Moment hierarchy for the spin-1 Heisenberg model on a six-coordinated tetragonal net, J = (1, 0.6, 0.3)

Spins 1 sit on an infinite six-coordinated tetragonal net. Its 3D cell has four sites (A1 to A4), and A4(0,0,1) is A4 shifted by (0,0,1) cells. Each cell's twelve bonds form three symmetry classes:
class 1, J₁ = 1: A1–A4, A1–A4(0,0,1), A2–A3, A2–A3(0,0,1) (making chains)
class 2, J₂ = 0.6: A1–A2, A1–A3(−1,0,1), A2–A4(0,−1,0), A3–A4(1,−1,0) (making chains)
class 3, J₃ = 0.3: A1–A1(1,0,0), A2–A2(0,1,0), A3–A3(0,1,0), A4–A4(1,0,0) (making chains)
H = Σ J Sᵢ·Sⱼ counts each bond once, with ħ = 1. Bound the ground-state energy per site, e.

Bounds and proved ranges are rounded outwards (lower ends down, upper ends up), and a tiny safety margin can shift even round values. Gaps and percentages come from the printed numbers.

Let c₁, c₂, c₃ be the means of ⟨S·S⟩ over each class. Then e = c₁ + 0.6 c₂ + 0.3 c₃. Squares give a first bound. Their four-spin terms cancel by S×S = iS, and an unbonded pair is given its extreme S·S.
Let S be A1's spin, and L₁ the sum over A4, A4(0,0,1), L₂ the sum over A2, A3(−1,0,1) and L₃ the sum over A1(1,0,0), A1(−1,0,0). For U = −4.47 S − L₁ − 0.57 L₂ − 0.27 L₃ + iS×(L₁ + 0.57 L₂ + 0.27 L₃) and V = 4.47 + S·(L₁ + 0.57 L₂ + 0.27 L₃),
  0 ≤ U†·U + V² = 59.9427 + 23.82 S·L₁ + 14.3127 S·L₂ + 7.0227 S·L₃ + 3L₁² + 3.42 L₁·L₂ + 1.62 L₁·L₃ + 0.9747 L₂² + 0.9234 L₂·L₃ + 0.2187 L₃².
On average S·L₁ = 2c₁, S·L₂ = 2c₂, S·L₃ = 2c₃, L₁² ≤ 6, L₁·L₂ ≤ 4, L₁·L₃ ≤ 4, L₂² ≤ 6, L₂·L₃ ≤ 4 and L₃² ≤ 6, so 47.64 c₁ + 28.6254 c₂ + 14.0454 c₃ ≥ −108.9567.
Multiplying by 0.02096 gives e ≥ −2.28374 + R, with the remainder R = 0.00147 c₁ + 0.00002 c₂ + 0.00561 c₃ (rounded away from zero). Since c₁ ≥ −2, c₂ ≥ −2 and c₃ ≥ −2, R ≥ −0.0142. So e ≥ −2.2980.

Any state bounds e from above. These repeat a unit along the given cell vectors, perhaps with commuting or disjoint gates on top, so that interval arithmetic can evaluate them on the infinite lattice.
optimized unit | repeated by | e ≤
eight unentangled spins | (1,1,0) (1,−1,0) (0,0,1) | −1.9 + 10⁻⁶
eight spins with 24 commuting gates exp(−iθSᶻSᶻ), one a bond, in local axes | (1,1,0) (1,−1,0) (0,0,1) | −2.1030
two 8-site clusters | (1,1,0) (1,−1,1) (1,−1,−1) | −2.0279
one 8-site cluster joined by four 2-site gates | (1,1,0) (1,−1,0) (0,0,1) | −2.0866

The matrix ⟨P†Q⟩ over any list of operators is positive semidefinite in every state. A ground state averaged over symmetries keeps its energy, so entries can be equated under translations and 8 point operations, and many vanish or coincide by spin symmetries and time reversal. Optimizing over the remaining entries, or moments, is a semidefinite program, whose dual certificate is verified in interval arithmetic. The list is centred on A1, with 1 included, and reach is the sum of an operator's sites' distances from the centre, in bonds. For example, with A1, A4, A2 as sites 0 to 2, the matrix's real part, summed over components, includes
P \ Q | S₀ | S₁ | S₂ | iS₀×S₁ | iS₀×S₂
S₀ | 2 | c₁ | c₂ | −c₁ | −c₂
S₁ | c₁ | 2 | ⟨S₁·S₂⟩ | c₁ | 0
S₂ | c₂ | ⟨S₁·S₂⟩ | 2 | 0 | c₂
iS₀×S₁ | −c₁ | c₁ | 0 | 4 − c₁ − ⟨(S₀·S₁)²⟩ | 2⟨S₁·S₂⟩ − Re⟨(S₀·S₁)(S₀·S₂)⟩
iS₀×S₂ | −c₂ | 0 | c₂ | 2⟨S₁·S₂⟩ − Re⟨(S₀·S₁)(S₀·S₂)⟩ | 4 − c₂ − ⟨(S₀·S₂)²⟩

rung | operators added (how many) | moments | e ≥ | relative gap to −2.1030 | uncertified c₁, c₂, c₃ | seconds
1 | Sᵢ to reach 1 (7) | 10 | −3.8001 | 81% | −2.00, −2.00, −2.00 | <0.1
2 | Sᵢ to reach 2 (29) | 62 | −3.8001 | 81% | −2.00, −2.00, −2.00 | <0.1
3 | Sᵢ·Sⱼ on bonds to reach 3 (36) | 236 | −3.8001 | 81% | −2.00, −2.00, −2.00 | <0.1
4 | Sᵢ×Sⱼ on bonds to reach 1 (6) | 236 | −2.2799 | 8.4% | −1.28, −1.14, −1.04 | <0.1
5 | rank-2 SᵢSⱼ on bonds to reach 1 (6) | 236 | −2.2799 | 8.4% | −1.28, −1.14, −1.04 | <0.1
6 | products of spins two steps apart to reach 2 (111) | 1222 | −2.1971 | 4.5% | −1.26, −1.08, −0.97 | 1
7 | three-spin products to reach 2 (60) | 1369 | −2.1919 | 4.2% | −1.25, −1.08, −0.97 | 1
8 | Sᵢ to reach 3 (85); Sᵢ×Sⱼ on bonds to reach 3 (36); rank-2 SᵢSⱼ on bonds to reach 3 (36) | 2981 | −2.1598 | 2.7% | −1.23, −1.07, −0.97 | 8
Rank 2 is the symmetric traceless part of the tensor product, and pairs two steps apart get all three products. Three-spin products live on connected triples, as Sᵢ(Sⱼ·Sₖ) and Sᵢ·(Sⱼ×Sₖ). The levels of a two-arm star require 2c₂ ≥ −3, but rungs 1, 2 and 3 have −4.00, −4.00 and −4.00. Rung 4 has −2.28.

Starting from rung 7's −2.1919, each group of operators is either dropped or extended by one shell, and the extensions' gains were used to choose rung 8:
operators | e ≥ if dropped | next reach (how many) | moments | e ≥ if extended
Sᵢ | −2.2737 | 3 (85) | 2507 | −2.1669
Sᵢ·Sⱼ on bonds | −2.1985 | 5 (138) | 3043 | −2.1912
Sᵢ×Sⱼ on bonds | −2.2230 | 3 (36) | 2254 | −2.1690
rank-2 SᵢSⱼ on bonds | −2.1919 | 3 (36) | 2254 | −2.1919
products of spins two steps apart | −2.2616 | not run | – | –
three-spin products | −2.1971 | not run | – | –
Dropping Sᵢ costs most, 0.0818 or 92% of that rung's gap. Of the extensions that were run, that of Sᵢ gains most, 0.025 or 28% of that rung's gap. Adding Sᵢ×Sⱼ on bonds gained 1.5202 at first, but only 0.0311 of that is lost by dropping them now.

Rung 8 raises the −2.2980 worked out above to −2.1598, with a separate certificate that isn't printed. So −2.1598 ≤ e ≤ −2.1030, which is 0.2030 to 0.2598 below the unentangled state's −1.9. Quantum Monte Carlo on 1536 sites at temperature 1/20 gives an uncertified −2.1289 ± 0.0006, 54% of the way from the lower bound to the upper. Minimizing and maximizing a mean under rung 7 and e ≤ −2.1030 bounds it too.
symmetry-averaged mean | rung 8, uncertified | best trial state | proved range
c₁ | −1.229 | −1.182 | −1.380 to −1.043
c₂ | −1.068 | −1.051 | −1.276 to −0.784
c₃ | −0.968 | −0.967 | −1.203 to −0.620
S·S on A1–A2(−1,0,0) (2 steps) | 0.907 | not run | 0.644 to 0.995
S·S on A1–A4(0,−1,0) (2 steps) | 0.886 | not run | ≥ 0.433
S·S on A1–A1(0,1,0) (3 steps) | −0.886 | not run | −1.343 to −0.140
S·S on A1–A2(−1,1,0) (3 steps) | −0.899 | not run | not run
S·S on A1–A1(1,1,0) (4 steps) | 0.902 | not run | not run

At other values of J₂, rung 7 and a state with commuting gates, its repeating unit and angles chosen afresh for each row, give these bounds, beside the rung's uncertified means:
J₂ | e ≥ | e ≤ | relative gap | c₁ | c₂ | c₃ | S·S on A1–A2(−1,0,0)
0 | −1.6539 | −1.5313 | 8.0% | −1.38 | 0.00 | −0.92 | 0.00
0.2 | −1.7937 | −1.7063 | 5.1% | −1.33 | −0.88 | −0.95 | 0.83
0.4 | −1.9832 | −1.8982 | 4.5% | −1.29 | −1.00 | −0.97 | 0.89
0.8 | −2.4139 | −2.3176 | 4.2% | −1.21 | −1.14 | −0.97 | 0.92
1 | −2.6456 | −2.5397 | 4.2% | −1.18 | −1.18 | −0.96 | 0.92
1.4 | −3.1303 | −3.0000 | 4.3% | −1.12 | −1.24 | −0.93 | 0.91